Two electrons on a ring, between two solvable couplings

Two spin-polarized electrons on a ring have H = ½(p₁² + p₂²) + V, with V = 16/r along the chord r, for unit radius. For a radius of 16 bohr the energy is E/256 hartree. E is the lowest level with total angular momentum 0.

Bounds are rounded outwards (lower ones down, upper ones up), and λ's fraction of the way between the solvable couplings is rounded down. Relative errors come from the printed numbers.

Write the state as f(r) times the free state with momenta −1 and 1. On f, H = 1 + K + V, and means ⟨…⟩ have the weight r²(4 − r²)^(1/2) on [0, 2]. Here Krᵏ = ¼k(k + 4) rᵏ − k(k + 1) rᵏ⁻². With V = λ/r and ε = E − 1, f = Σcₖrᵏ needs k(k + 1)cₖ = λcₖ₋₁ + [¼(k − 2)(k + 2) − ε]cₖ₋₂, with c₀ = 1.

To end at degree 4 the series needs ε = 8, and then c₁ = (1/2)λ, c₂ = −4/3 + (1/12)λ², c₃ = −(113/288)λ + (1/144)λ³, c₄ = 1/3 − (233/5760)λ² + (1/2880)λ⁴ and c₅ = (1627/34560)λ − (343/172800)λ³ + (1/86400)λ⁵. The largest zero of c₅, λ² = 343/4 + √(52569/16), λ ≈ 11.9612, gives the nodeless ground state f ≈ 1 + 5.981r + 10.59r² + 7.191r³ + 1.653r⁴.

To end at degree 5 the series needs ε = 45/4, and then c₁ = (1/2)λ, c₂ = −15/8 + (1/12)λ², c₃ = −(55/96)λ + (1/144)λ³, c₄ = 99/128 − (121/1920)λ² + (1/2880)λ⁴, c₅ = (539/3840)λ − (67/19200)λ³ + (1/86400)λ⁵ and c₆ = −429/7168 + (2651/322560)λ² − (19/172800)λ⁴ + (1/3628800)λ⁶. The largest zero of c₆, λ ≈ 17.4043, gives likewise f ≈ 1 + 8.702r + 23.37r² + 26.64r³ + 13.54r⁴ + 2.529r⁵.

ε(λ) is concave, being a minimum of linear functions, and λ = 16 lies at least 0.74200 of the way from 11.9612 to 17.4043, so ε ≥ 8 + 0.74200 × 13/4 ≥ 10.4115. The two exact states, used as trial states, give the tangents 8 + 4.0388 × 0.60678 ≤ 10.4507 and 45/4 − 1.4043 × 0.58899 ≤ 10.4229, whose slopes are their means of 1/r.

At λ = 16 itself, take ε = 10.35, the best from a scan, and stop at degree 5, working with exact coefficients and rounding only for display:
f ≈ 1 + 8r + 19.608r² + (1807/90)r³ + 8.8562r⁴ + 1.3101r⁵
(K + V − 10.35)f ≈ 0.1490r⁴ + 1.179r⁵.
Both are positive, so Barta gives ε ≥ 10.35.
With 11.32 and degree 4:
f ≈ 1 + 8r + 19.447r² + 19.216r³ + 7.2826r⁴
(K + V − 11.32)f ≈ −0.1163r³ − 24.18r⁴.
Their signs differ everywhere, so the mean energy is lower and ε ≤ 11.32.

⟨Krᵏ⟩ = 0 and ⟨r⟩ = μ = (64/15)/π ≈ 1.358122 give ⟨r²⟩ = 2, ⟨r³⟩ = (16/7)μ, ⟨r⁴⟩ = 5, ⟨r⁵⟩ = (128/21)μ, ⟨r⁶⟩ = 14, ⟨r⁷⟩ = (4096/231)μ and ⟨r⁸⟩ = 42, and so on. So Barta's unrounded f has ⟨f²⟩ ≈ 40708, mean 10.35 + 0.07035311 and variance 0.0002209. The series ends at degree 6 with one change of sign at λ ≈ 14.41, where the second level is therefore at least 15, and it rises with λ, so Temple subtracts 0.0002209/(15 − 10.42035311).

Against the estimate ε ≈ 10.42031451 from 14 powers:
method | ε | relative error
chord | ≥ 10.4115 | 0.085%
series of degree 5 | ≥ 10.35 | 0.67%
Temple | ≥ 10.4203048 | 9.3×10⁻⁵%
better tangent | ≤ 10.4229 | 0.025%
series of degree 4 | ≤ 11.32 | 8.6%
mean of Barta's f | ≤ 10.420354 | 0.00038%
Hence 11.4203048 ≤ E ≤ 11.420354.